A lower bound from overlapping impurity models for an acyclic C₁₄H₁₆ hydrocarbon in the Hubbard model

The molecule is C₁₄H₁₆, with the SMILES C=CC=CC(=CC=C)C=C(C=C)C=C. Its 14 carbons, numbered in that order, have one π orbital each, and the 13 bonds are 1–2–…–8, 9–10–11–12, 13–14, 5–9 and 10–13. The Hamiltonian is H = −t Σ hᵢⱼ + U Σ nᵢ↑nᵢ↓, where hᵢⱼ = Σσ (c†ᵢσ cⱼσ + h.c.) hops along a bond. Here t = 1 and U = 4, so energies are in units of t.

We bound E₀, the lowest energy of this finite lattice model with 14 π electrons, by writing H as small impurity models plus free electrons.

Bounds are rounded outwards (lower ones down, upper ones up). Gaps and their percentages come from the printed numbers.

The Hückel levels are ±2.162, ±1.812, ±1.541, ±1.130, ±1, ±0.572 and ±0.256, so 14 free electrons close a shell below a gap of 0.512. The best determinant found, which breaks spin symmetry with |n↑ − n↓| up to 0.88, gives −6.072 and a matrix-product state of bond dimension 320 gives E₀ ≤ −7.632. The difference, 1.560, serves as the correlation energy.

Let P be the spin-summed density matrix of free electrons at a temperature τ. For τ = 1, the best of seven tried for single atoms, the chemical potential is 0.00 and the occupations, each rounded from its full value, are 1.79, 1.72, 1.65, 1.51, 1.46, 1.28, 1.13, 0.87, 0.72, 0.54, 0.49, 0.35, 0.28 and 0.21. In P, atom i is tied to just one other orbital, its bath fᵢ ∝ Σ Pᵢⱼcⱼ over j ≠ i. Since 4n↑n↓ = 2(n − 1)² + 2(n − 1), we take from H, for each atom, the two-orbital piece 2(nᵢ − 1)² − vΣσ(c†ᵢσfᵢσ + h.c.), with fᵢ normalized. What remains has no interaction, and the lowest energies of all the parts add up to a lower bound, although the fᵢ overlap. A piece's lowest energy is 1 − √(1 + 4v²). Below, fᵢ is row i of 100P, rounded and without its smallest entries, for the first of the equivalent atoms; v is tuned; and the slack is the piece's mean in the symmetry-averaged trial state less its bound.

atoms | fᵢ ∝ | v | energy ≥ | slack
1 | 43c₂ − 3c₄ | 0.44 | −0.3321 | 0.045
2 | 43c₁ + 40c₃ − 3c₅ | 0.67 | −0.6721 | 0.100
3 | 41c₄ + 40c₂ − 3c₆ − 3c₉ | 0.61 | −0.5775 | 0.126
4 | 41c₃ + 38c₅ − 3c₁ − 3c₇ − 2c₁₀ | 0.55 | −0.4867 | 0.118
5 | 38c₄ + 38c₆ + 38c₉ − 3c₂ − 3c₈ − 2c₁₁ − 2c₁₃ | 0.74 | −0.7862 | 0.171
6 | 41c₇ + 38c₅ − 3c₃ − 2c₁₀ | 0.55 | −0.4867 | 0.150
7 | 43c₈ + 41c₆ − 3c₄ − 3c₉ | 0.7 | −0.7205 | 0.103
8 | 43c₇ − 3c₅ | 0.44 | −0.3321 | 0.055
9 | 38c₅ + 38c₁₀ − 3c₃ − 3c₇ − 3c₁₂ − 3c₁₄ | 0.55 | −0.4867 | 0.137
10 | 38c₉ + 38c₁₁ + 38c₁₃ − 2c₄ − 2c₆ | 0.75 | −0.8028 | 0.190
11, 13 | 44c₁₂ + 38c₁₀ − 3c₁₄ − 2c₅ | 0.64 | −0.6244 | 0.094
12, 14 | 44c₁₁ − 3c₉ − 3c₁₃ | 0.45 | −0.3454 | 0.041

The 14 pieces add up to at least −7.623. H's one-body matrix less theirs has eigenvalues e = ±0.480, ±0.260, ±0.136, ±0.023, ±0.005, ±0.001 and ±0.00005, and the remainder is Σ e(n − 1) over those orbitals. With 14 electrons Σ e(n − 1) is at least −1.811, so E₀ ≥ −1.811 − 7.623 = −9.434. The 14 pieces' slacks add up to 1.465, which is 81% of the 1.802 between this and the upper bound. The pieces take so much hopping that the gap at the Fermi level shrinks from 0.512 to almost nothing in the remainder.

With P unrounded, τ sets how far the baths reach. A piece can also be a bond with its baths (orthogonalized to it and each other), any one-body terms and tuned shares of U. Each bound is found and verified in about 0.6 s for atoms and 2.5 s for bonds, and gaps are shares of the correlation energy.

τ | neighbours' share of Σ Pᵢⱼ², i ≠ j | E₀ ≥ from 14 atoms | gap | E₀ ≥ from 13 bonds | gap
0.1 | 87% | −11.158 | 226% | −8.814 | 76%
0.2 | 91% | −10.624 | 192% | −8.737 | 71%
0.3 | 94% | −10.175 | 163% | −8.635 | 64%
0.5 | 97% | −9.686 | 132% | −8.380 | 48%
0.7 | 99% | −9.506 | 120% | −8.201 | 36%
1 | 99.5% | −9.437 | 116% | −8.093 | 30%
2 | >99.9% | −9.462 | 117% | −8.196 | 36%

At τ = 1, the 14 connected triples with their baths (up to six orbitals, 50 s) give E₀ ≥ −7.857, a gap of 14%. Without baths, the bounds and gaps are −16.946 (597%) for atoms, −12.736 (327%) for bonds, −9.251 (104%) for triples and −8.399 (49%) for connected sets of four. At best, −7.857 ≤ E₀ ≤ −7.632. At other U, the best of those temperatures give:

U | best determinant | E₀ ≤ | τ | E₀ ≥ from atoms | gap | τ | E₀ ≥ from bonds | gap
0.5 | −15.195 | −15.272 | 0.2 | −15.484 | 275% | 0.1 | −15.317 | 58%
1 | −13.445 | −13.753 | 0.3 | −14.304 | 179% | 0.1 | −13.887 | 44%
2 | −10.120 | −11.171 | 0.5 | −12.361 | 113% | 0.7 | −11.509 | 32%
8 | −3.195 | −4.366 | 2 | −5.950 | 135% | 2 | −4.717 | 30%